Casimir inequalities for the spin-(2, ½, ½) Heisenberg branched chain

Each cell n ∈ ℤ has spins aₙ, bₙ and cₙ of lengths 2, ½ and ½ (ħ = 1), and

H = Σₙ [2 (aₙ·cₙ + cₙ·aₙ₊₁) + aₙ·bₙ].

Bound the ground-state energy per cell, e, in exact rationals by adding angular momenta.

Bounds and percentage ranges are rounded outwards (lower ends down, upper ends up), but a fraction's decimal after ≈ is rounded to the nearest. The gap and percentages come from the printed bounds.

Averaged over n, let x = ⟨aₙ·cₙ + cₙ·aₙ₊₁⟩/2 and y = ⟨aₙ·bₙ⟩, so that e = 4x + y. A block here is two groups of spins, with one coupling inside each and one between them. The pairs in a group of total length A add up to [A(A + 1) − Σs(s + 1)]/2, and groups of lengths A ≥ B have a scalar product in [−B(A + 1), AB]. A block's lowest level, averaged over its images under the lattice's symmetries, is a linear inequality on the means, and a linear program combines these.

Single bonds give x ≥ −3/2 and y ≥ −3/2, so e ≥ −6 − 3/2 = −15/2 = −7.5.

Blocks of three spins:
- c₁·(a₁ + a₂) ≥ −½×(4 + 1), so x ≥ −5/4 (the last optimum had −3/2).
Then e = 4x + y ≥ −5 − 3/2 = −13/2 = −6.5. An optimal point is x = −5/4, y = −3/2. Such blocks of four, five or six gain nothing in x and y alone.

All two-group blocks of up to six among seven consecutive spins (ordered a₁, b₁, c₁, a₂, …), with 13 unknowns, stay at −13/2.

From above, take products of blocks in which two groups at full length are coupled to their least total spin. The projection theorem gives the moments, and a bond between blocks has their product. Periods of 1, 2 and 3 cells were searched.
- Single spins, repeated every cell: point a₁ up and b₁, c₁ down. Then x = −1 and y = −1, so e ≤ −5.
- Pairs, repeated every cell: couple a₁ with b₁ to total spin 3/2, pointing up, so that ⟨a₁·b₁⟩ = −3/2, ⟨aᶻ₁⟩ = 9/5 and ⟨bᶻ₁⟩ = −3/10; point c₁ down. Then x = −9/10 and y = −3/2, so e ≤ −51/10 = −5.1.
- Up to five spins, repeated every two cells: couple a₁ + a₂ (spin 4) with b₁ + c₁ + b₂ (spin 3/2) to total spin 5/2, pointing up, so that, for example, ⟨a₁·b₁⟩ = −5/4, ⟨aᶻ₁⟩ = 25/14 and ⟨bᶻ₁⟩ = −5/14; point c₂ down. Then x = (−2×5/4 − 2×25/28)/4 = −15/14 and y = −5/4, so e ≤ −155/28 ≈ −5.5357.

Numerically, locally translation-invariant density matrices on 8 spins certify e ≥ −6.319 (1 s for the best cluster tried), and a matrix-product state of bond dimension 32 certifies e ≤ −6.301 (0.7 s). The gap between the rational bounds −13/2 and −155/28 is 0.964, about 15% of |e| ≈ 6.301. By the numerical bounds, the rational lower bound's own error is 18 to 21% of that gap.

The matrix-product state has x = −1.21276 and y = −1.45091 (uncertified). Its excess over −13/2 is the sum of each inequality's slack times its multiplier:

inequality | slack | multiplier | product
x ≥ −5/4 | 0.03724 | 4 | 0.1490
y ≥ −3/2 | 0.04909 | 1 | 0.0491

These products, from the rounded means, add up to 0.1981.